Moment hierarchy for the spin-1/2 XY model on the triangular kagome lattice with the short diagonals of its dodecagons, J = (1, 1, 1, 1)

Spins 1/2 with Pauli matrices X, Y, Z sit on the infinite triangular kagome lattice with the short diagonals of its dodecagons. Its 2D cell has nine sites (A1 to A3, B1 to B6), and B1(0,−1) is B1 shifted by (0,−1) cells. Each cell's 30 bonds form four symmetry classes:
class 1, J₁ = 1: A1–B1(0,−1), A1–B3(1,−1), A1–B4, A1–B6, A2–B1, A2–B2, A2–B4, A2–B5, A3–B2, A3–B3, A3–B5(−1,0), A3–B6 (making a connected net)
class 2, J₂ = 1: B1–B3(1,0), B1–B5, B2–B4, B2–B6, B3–B5(−1,0), B4–B6 (making triangles)
class 3, J₃ = 1: A1–A2, A1–A2(0,−1), A1–A3, A1–A3(1,−1), A2–A3, A2–A3(1,0) (short diagonals, making a connected net)
class 4, J₄ = 1: B1–B2, B1–B6(0,1), B2–B3, B3–B4(−1,1), B4–B5, B5–B6(1,0) (short diagonals, making hexagons)
H = Σ J (XᵢXⱼ + YᵢYⱼ) counts each bond once. Bound the ground-state energy per site, e.

Bounds and proved ranges are rounded outwards (lower ends down, upper ends up). Gaps and percentages come from the printed numbers.

Let t₁, t₂, t₃, t₄ be the means of ⟨XX + YY⟩ over each class. Then e = (4/3)t₁ + (2/3)t₂ + (2/3)t₃ + (2/3)t₄. Averaged over spin rotations about z, a bond has ⟨XX⟩ = ⟨YY⟩ = t/2. Squares give a first bound. Products are symmetrized, so that anticommuting strings cancel, and a string outside H is bounded by ±1.
Call A1 site 0 and B4, B6, B1(0,−1), B3(1,−1), A2, A3, A2(0,−1), A3(1,−1) sites 1 to 8, with T₁ = X₀X₁+X₀X₂+X₀X₃+X₀X₄+Y₀Y₁+Y₀Y₂+Y₀Y₃+Y₀Y₄ and T₂ = X₀X₅+X₀X₆+X₀X₇+X₀X₈+Y₀Y₅+Y₀Y₆+Y₀Y₇+Y₀Y₈. For V = 5.18 + T₂,
  0 ≤ V² = 26.8324 + 10.36 T₂ + T₂².
On average T₂ = 4t₃ and T₂² ≤ 32 + 4t₃, so 45.44 t₃ ≥ −58.8324.
Call B1 site 0 and A2, A1(0,1), B5, B3(1,0), B2, B6(0,1) sites 1 to 6, with T₁ = X₀X₁+X₀X₂+Y₀Y₁+Y₀Y₂, T₂ = X₀X₃+X₀X₄+Y₀Y₃+Y₀Y₄ and T₃ = X₀X₅+X₀X₆+Y₀Y₅+Y₀Y₆. For V = 4.86 + T₁ + 0.59 T₂ + 0.62 T₃,
  0 ≤ V² = 23.6196 + 9.72 T₁ + 5.7348 T₂ + 6.0264 T₃ + T₁² + 1.18 T₁T₂ + 1.24 T₁T₃ + 0.3481 T₂² + 0.7316 T₂T₃ + 0.3844 T₃².
On average T₁ = 2t₁, T₂ = 2t₂, T₃ = 2t₄, T₁² ≤ 8 + 2t₃, T₁T₂ ≤ 4 + 2t₁, T₁T₃ ≤ 4 + 2t₁, T₂² ≤ 8 + 2t₂, T₂T₃ ≤ 8 and T₃² ≤ 12, so 24.28 t₁ + 12.1658 t₂ + 2t₃ + 12.0528 t₄ ≥ −54.55.
Multiplying by 0.01226 and 0.0548 and adding gives e ≥ −3.71063 + R, with the remainder R = 0.00279 t₁ − 0.00002 t₂ − 0.00003 t₃ + 0.00618 t₄ (rounded away from zero). Since t₁ ≥ −2, t₂ ≤ 2, t₃ ≤ 2 and t₄ ≥ −2, R ≥ −0.01804. So e ≥ −3.7287.

Any state bounds e from above. These repeat a unit along the given cell vectors, perhaps with commuting or disjoint gates on top, so that interval arithmetic can evaluate them on the infinite lattice.
optimized unit | repeated by | e ≤
nine unentangled spins | (1,0) (0,1) | −1.6666
nine spins with 30 commuting gates exp(−iθSᶻSᶻ), one a bond, in local axes | (1,0) (0,1) | −1.7543
one 16-site and one 11-site cluster | (1,0) (1,−3) | −1.7402
one 16-site and one 11-site cluster joined by five 4-site and one 2-site gate | (1,0) (1,−3) | −1.7685

The matrix ⟨P†Q⟩ over any list of operators is positive semidefinite in every state. A ground state averaged over symmetries keeps its energy, so entries can be equated under translations and 12 point operations, and many vanish or coincide by spin symmetries and time reversal. Optimizing over the remaining entries, or moments, is a semidefinite program, whose dual certificate is verified in interval arithmetic. Lists are centred on A1 and B1, with 1 included, and reach is the sum of an operator's sites' distances from the centre, in bonds. For example, with A1, B4, A2, B6 as sites 0 to 3, the matrix's real part includes
P \ Q | X₀ | X₁ | X₂ | iZ₀Y₂ | iZ₀Y₃
X₀ | 1 | (1/2)t₁ | (1/2)t₃ | (1/2)t₃ | (1/2)t₁
X₁ | (1/2)t₁ | 1 | (1/2)t₁ | 0 | 0
X₂ | (1/2)t₃ | (1/2)t₁ | 1 | −⟨Z₀Z₂⟩ | 0
iZ₀Y₂ | (1/2)t₃ | 0 | −⟨Z₀Z₂⟩ | 1 | ⟨Y₂Y₃⟩
iZ₀Y₃ | (1/2)t₁ | 0 | 0 | ⟨Y₂Y₃⟩ | 1

rung | operators added (how many at each centre) | moments | e ≥ | relative gap to −1.7685 | uncertified t₁, t₂, t₃, t₄ | seconds
1 | X, Y, Z to reach 1 (27+21); H's own bond strings to reach 1 (16+12) | 24 | −2.6026 | 47% | −0.78, −0.78, −0.78, −0.78 | <0.1
2 | X, Y, Z to reach 4 (327+231); H's own bond strings to reach 4 (132+98) | 887 | −2.2223 | 26% | −0.52, −0.67, −0.67, −0.96 | 0.7
3 | other Pauli strings on bonds to reach 2 (126+84) | 1271 | −2.0057 | 13% | −0.48, −0.61, −0.60, −0.84 | 2
4 | X, Y, Z to reach 6 (735+582); H's own bond strings to reach 5 (244+170); other Pauli strings on bonds to reach 4 (462+343) | 4366 | −2.0004 | 13% | −0.48, −0.60, −0.59, −0.84 | 48

Starting from rung 3's −2.0057, each group of operators is either dropped or extended by one shell, and the extensions' gains were used to choose rung 4:
operators | e ≥ if dropped | next reach (how many) | moments | e ≥ if extended
X, Y, Z | −2.1877 | 5 (513+381) | 1475 | −2.0029
H's own bond strings | −2.0850 | 5 (244+170) | 1987 | −2.0057
other Pauli strings on bonds | −2.2223 | 3 (322+238) | 2292 | −2.0033
Dropping other Pauli strings on bonds costs most, 0.2166 or 91% of that rung's gap. Of the extensions that were run, that of X, Y, Z gains most, 0.0028 or 1.2% of that rung's gap.

Rung 4 raises the −3.7287 worked out above to −2.0004, with a separate certificate that isn't printed. So −2.0004 ≤ e ≤ −1.7685, which is 0.1019 to 0.3338 below the unentangled state's −1.6666. Minimizing and maximizing a mean under rung 3 and e ≤ −1.7685 bounds it too.
symmetry-averaged mean | rung 4, uncertified | best trial state | proved range
t₁ | −0.480 | −0.540 | −0.728 to −0.078
t₂ | −0.605 | −0.544 | −0.667 to −0.148
t₃ | −0.595 | −0.502 | not run
t₄ | −0.840 | −0.527 | −1.314 to −0.220
XX on A1–B2 (2 steps) | 0.400 | not run | −0.076 to 0.809
XX on A1–B5 (2 steps) | 0.350 | not run | −0.169 to 0.785
XX on A1–B1(−1,0) (3 steps) | −0.161 | not run | −0.459 to 0.278
XX on A1–B3(0,−1) (3 steps) | −0.157 | not run | not run
XX on A1–B4(1,0) (4 steps) | −0.126 | not run | not run

At other values of J₂, rung 3 and a state with commuting gates, its repeating unit and angles chosen afresh for each row, give these bounds, beside the rung's uncertified means:
J₂ | e ≥ | e ≤ | relative gap | t₁ | t₂ | t₃ | t₄ | XX on A1–B2
0.25 | −1.7203 | −1.4977 | 15% | −0.45 | −0.45 | −0.61 | −0.97 | 0.35
0.5 | −1.8080 | −1.5806 | 14% | −0.47 | −0.58 | −0.60 | −0.89 | 0.38
0.75 | −1.9056 | −1.6663 | 14% | −0.47 | −0.59 | −0.60 | −0.86 | 0.39
1.25 | −2.1074 | −1.8445 | 14% | −0.49 | −0.61 | −0.60 | −0.83 | 0.40
1.5 | −2.2102 | −1.9366 | 14% | −0.49 | −0.62 | −0.59 | −0.81 | 0.40
2 | −2.4184 | −2.1256 | 14% | −0.50 | −0.63 | −0.59 | −0.78 | 0.41